Glauber dynamics of the three-state Potts model on the three-leg tube

Every site of the three-leg tube (each site has 2 leg bonds and 2 rung bonds) has a colour a, b or c. A configuration's weight has a factor 2/5 per leg bond with equal colours and 4/3 per rung bond with equal colours. At rate 1 each site is redrawn given the rest. Bound the generator's least nonzero decay rate Δ, for all large periodic systems whose length is a multiple of 6 cells.

All bounds and ranges are rounded outwards (lower limits down, upper ones up). The percentage width comes from the printed bounds.

Dobrushin's bound. A one-site difference between two coupled copies heals at rate 1. It spreads to a neighbour no faster than its influence, the total variation by which it changes that neighbour's law. So Δ ≥ 1 − Σ influence. Throughout, outside neighbours are treated as independent, even if shared or adjacent, which only adds cases. A site's law, as one neighbour (the partner) changes, with one row for each value of its odds, up to symmetry:
other neighbours | odds a:b:c without the partner | odds if the partner is a, b, c | influence (decimals rounded up)
leg bond:
leg a, rung bc | 3:10:10 | 3:25:25, 3:4:10, 3:10:4 | 6/17
leg a, rung bb | 18:80:45 | 36:400:225, 18:32:45, 9:40:9 | 972/2755
leg a, rung ab | 8:20:15 | 16:100:75, 8:8:15, 4:10:3 | 174/527
leg a, rung aa | 32:45:45 | 64:225:225, 32:18:45, 32:45:18 | 27/95
rung bond:
leg ab, rung c | 3:3:10 | 4:3:10, 3:4:10, 9:9:40 | 50/493
leg ab, rung a | 8:6:15 | 32:18:45, 8:8:15, 4:3:10 | 37/323
leg aa, rung b | 12:100:75 | 16:100:75, 36:400:225, 3:25:25 | 0.1335
leg aa, rung a | 16:75:75 | 64:225:225, 16:100:75, 16:75:100 | 25/191
With the largest influences rounded up, 1 − (2·6/17 + 2·0.1335) gives Δ ≥ 0.0271.

Pairs. Minus the generator is a sum H of projectors hₓ = 1 − (conditional average over site x), which commute unless adjacent, so H² ≥ H + Σ{h,h′} over bonds. Also {h,h′} ≥ −c(h + h′), with c the two sites' maximal correlation given the rest. The largest distinct values:
bond | their odds without each other | joint weights | c²
leg | 8:20:15, 3:10:10 | [[48,400,400], [300,400,1000], [225,750,300]] | 0.113
leg | 18:80:45, 18:80:45 | [[324,3600,2025], [3600,6400,9000], [2025,9000,2025]] | 0.116
leg | 18:80:45, 3:10:10 | [[108,900,900], [1200,1600,4000], [675,2250,900]] | 0.119
leg | 3:10:10, 3:10:10 | [[9,75,75], [75,100,250], [75,250,100]] | 36/289
rung | 16:75:75, 16:75:75 | [[1024,3600,3600], [3600,22500,16875], [3600,16875,22500]] | 0.017132
rung | 16:75:75, 12:100:75 | [[256,1600,1200], [900,10000,5625], [900,7500,7500]] | 0.017327
rung | 12:100:75, 12:100:75 | [[144,900,675], [900,10000,5625], [675,5625,5625]] | 0.017527
rung | 12:100:75, 12:75:100 | [[192,900,1200], [1200,10000,10000], [900,5625,10000]] | 0.017521
So c ≤ 6/17 on leg bonds and 0.1324 on rung bonds. Then 1 − (2·6/17 + 2·0.1324) gives Δ ≥ 0.0293.

Clusters. A semidefinite program shares the products in H² among the connected sets of k sites, so that each set's Σb{h,h′} + Σah is ≥ 0 for every boundary. Then Δ ≥ 1 − Σa, summed over the sets that contain a site.
k | shapes | boundary cases | Δ ≥ (each a constant) | Δ ≥ (each a depends on the neighbours) | unknowns in the latter | seconds
2 | 2 | 342 | 0.0293 | 0.129 | 108 | 0.4

Upper bound. Δ ≤ ⟨H²⟩/⟨H⟩ for any test function. Take Σεₓuₓ, with u = 1, 0, 0 on a, b, c and ε changing sign across leg bonds only. With dₓ = hₓuₓ, the ratio is 1 + 2Σ_bonds Re(ε*ε′)⟨dd′⟩/Σ_sites |ε|²⟨d²⟩. Each average lies between its extremes over all boundary conditions of a surrounding patch:
patch | ⟨d²⟩ | ⟨dd′⟩ leg | ⟨dd′⟩ rung | Δ ≤
8 sites (0.04 s) | 0.154 to 0.224 | 0.0313 to 0.0537 | −0.0227 to −0.0115 | 0.618
10 sites (0.05 s) | 0.169 to 0.215 | 0.0344 to 0.0525 | −0.0218 to −0.0134 | 0.556
12 sites (0.2 s) | 0.173 to 0.206 | 0.0379 to 0.0516 | −0.02 to −0.0141 | 0.496
Per cell, the last is 1 + (−6·0.0379 − 6·0.0141)/(3·0.206). So 0.129 ≤ Δ ≤ 0.496, a width of 74% of the upper bound.